Local energies for atoms coupled to cavities on a square with a triangular roof

The bonds ⟨ij⟩ are 1–2, 1–4, 1–5, 2–3, 2–5, 3–4. N bosonic excitations hop by −Σ t(bᵢ†bⱼ + bⱼ†bᵢ). On sites 3, 4 and 5 a two-level atom holds at most one, at energy δ, and elsewhere a cavity holds any number, at energy 0. Enclose the lowest eigenvalue E₀ for
  (a) N = 3; t = 3; δ = 1
  (b) N = 3; t = 2; δ = 1

Bounds are rounded outwards (lower ones down, upper ones up). Percentages come from the rounded numbers as printed.

(a) Use the symmetric wavefunction ψ of the N positions, labelled by the sites' occupations. A hop from a site with n bosons then carries a factor n. No off-diagonal element is positive, so by Perron–Frobenius some ground state is nonnegative and has every symmetry. Up to the site permutation (1 2)(3 4), the amplitudes (with their weights) are ψ₁ on 30000 (2), ψ₂ on 21000 (6), ψ₃ on 20100 (6), ψ₄ on 20010 (6), ψ₅ on 20001 (6), ψ₆ on 11100 (12), ψ₇ on 11001 (6), ψ₈ on 10110 (12), ψ₉ on 10101 (12), ψ₁₀ on 10011 (12), ψ₁₁ on 00111 (6). The weight w counts the configurations that share an amplitude, times N!/Π nᵢ!. H is symmetric for the squared norm Σ wψ², and ⟨H⟩ = Σ wψ(Hψ)/Σ wψ². On the amplitudes, H acts as
  (Hψ)₁ = −9ψ₂ − 9ψ₄ − 9ψ₅
  (Hψ)₂ = −3ψ₁ − 6ψ₂ − 3ψ₃ − 3ψ₅ − 6ψ₆ − 6ψ₇
  (Hψ)₃ = −3ψ₂ + ψ₃ − 3ψ₄ − 6ψ₆ − 6ψ₈ − 6ψ₉
  (Hψ)₄ = −3ψ₁ − 3ψ₃ + ψ₄ − 6ψ₆ − 6ψ₁₀
  (Hψ)₅ = −3ψ₁ − 3ψ₂ + ψ₅ − 6ψ₇ − 6ψ₁₀
  (Hψ)₆ = −3ψ₂ − 3ψ₃ − 3ψ₄ − 2ψ₆ − 3ψ₈ − 3ψ₉ − 3ψ₁₀
  (Hψ)₇ = −6ψ₂ − 6ψ₅ + ψ₇ − 6ψ₉
  (Hψ)₈ = −3ψ₃ − 3ψ₆ − ψ₈ − 3ψ₁₁
  (Hψ)₉ = −3ψ₃ − 3ψ₆ − 3ψ₇ + 2ψ₉ − 6ψ₁₀ − 3ψ₁₁
  (Hψ)₁₀ = −3ψ₄ − 3ψ₅ − 3ψ₆ − 6ψ₉ + 2ψ₁₀
  (Hψ)₁₁ = −6ψ₈ − 6ψ₉ + 3ψ₁₁
The row sums are −27, −27, −23, −17, −17, −20, −17, −10, −16, −13, −9, so E₀ ≥ −27 (Gershgorin).

For any positive ψ, the lowest level is a weighted average of the entry-by-entry ratios Hψ/ψ, as the overlap of ψ with that nonnegative ground state shows. So the least ratio is a lower bound (Barta), while ⟨H⟩ is an upper bound. ψ = (5, 5, 3, 3, 3, 3, 3, 2, 2, 2, 1) gives Hψ = (−99, −99, −63, −51, −57, −57, −57, −23, −38, −35, −21), with ratios −19.8, −19.8, −21, −17, −19, −19, −19, −11.5, −19, −17.5, −21. The least gives E₀ ≥ −21, and ⟨H⟩ = (−990 − 2970 − 1134 − 918 − 1026 − 2052 − 1026 − 552 − 912 − 840 − 126)/(50 + 150 + 54 + 54 + 54 + 108 + 54 + 48 + 48 + 48 + 6) = −6273/337 ≤ −18.6142.

ψ = (19, 19, 11, 10, 11, 10, 11, 4, 7, 7, 3) gives Hψ = (−360, −363, −202, −182, −211, −194, −211, −76, −133, −121, −57), with ratios of about −18.95, −19.11, −18.36, −18.2, −19.18, −19.4, −19.18, −19, −19, −17.29, −19. The least gives E₀ ≥ −97/5 = −19.4, and ⟨H⟩ = (−13680 − 41382 − 13332 − 10920 − 13926 − 23280 − 13926 − 3648 − 11172 − 10164 − 1026)/(722 + 2166 + 726 + 600 + 726 + 1200 + 726 + 192 + 588 + 588 + 54) ≤ −18.8774.

Hence −19.4 ≤ E₀ ≤ −18.8774, a gap of 2.8% of the trial energy's depth below the best unsymmetrized configuration (at 0). Numerically (uncertified) E₀ ≈ −18.8946, so the lower bound has 97% of the slack.

(b) Now
  (Hψ)₁ = −6ψ₂ − 6ψ₄ − 6ψ₅
  (Hψ)₂ = −2ψ₁ − 4ψ₂ − 2ψ₃ − 2ψ₅ − 4ψ₆ − 4ψ₇
  (Hψ)₃ = −2ψ₂ + ψ₃ − 2ψ₄ − 4ψ₆ − 4ψ₈ − 4ψ₉
  (Hψ)₄ = −2ψ₁ − 2ψ₃ + ψ₄ − 4ψ₆ − 4ψ₁₀
  (Hψ)₅ = −2ψ₁ − 2ψ₂ + ψ₅ − 4ψ₇ − 4ψ₁₀
  (Hψ)₆ = −2ψ₂ − 2ψ₃ − 2ψ₄ − ψ₆ − 2ψ₈ − 2ψ₉ − 2ψ₁₀
  (Hψ)₇ = −4ψ₂ − 4ψ₅ + ψ₇ − 4ψ₉
  (Hψ)₈ = −2ψ₃ − 2ψ₆ − 2ψ₁₁
  (Hψ)₉ = −2ψ₃ − 2ψ₆ − 2ψ₇ + 2ψ₉ − 4ψ₁₀ − 2ψ₁₁
  (Hψ)₁₀ = −2ψ₄ − 2ψ₅ − 2ψ₆ − 4ψ₉ + 2ψ₁₀
  (Hψ)₁₁ = −4ψ₈ − 4ψ₉ + 3ψ₁₁
The row sums are −18, −18, −15, −11, −11, −13, −11, −6, −10, −8, −5, so E₀ ≥ −18.

ψ = (5, 5, 4, 3, 3, 3, 3, 2, 2, 2, 1) gives Hψ = (−66, −68, −40, −35, −37, −39, −37, −16, −26, −22, −13), with ratios of about −13.2, −13.6, −10, −11.67, −12.33, −13, −12.33, −8, −13, −11, −13. The least gives E₀ ≥ −68/5 = −13.6, and ⟨H⟩ = (−660 − 2040 − 960 − 630 − 666 − 1404 − 666 − 384 − 624 − 528 − 78)/(50 + 150 + 96 + 54 + 54 + 108 + 54 + 48 + 48 + 48 + 6) = −2160/179 ≤ −12.0670.

ψ = (19, 19, 11, 10, 11, 10, 11, 4, 7, 7, 3) gives Hψ = (−240, −242, −131, −118, −137, −126, −137, −48, −84, −76, −35), with ratios of about −12.63, −12.74, −11.91, −11.8, −12.45, −12.6, −12.45, −12, −12, −10.86, −11.67. The least gives E₀ ≥ −242/19 ≥ −12.7369, and ⟨H⟩ = (−9120 − 27588 − 8646 − 7080 − 9042 − 15120 − 9042 − 2304 − 7056 − 6384 − 630)/(722 + 2166 + 726 + 600 + 726 + 1200 + 726 + 192 + 588 + 588 + 54) ≤ −12.3083.

Hence −12.7369 ≤ E₀ ≤ −12.3083, a gap of 3.5% of the trial energy's depth below the best unsymmetrized configuration (at 0). Numerically E₀ ≈ −12.3373, so the lower bound has 93% of the slack.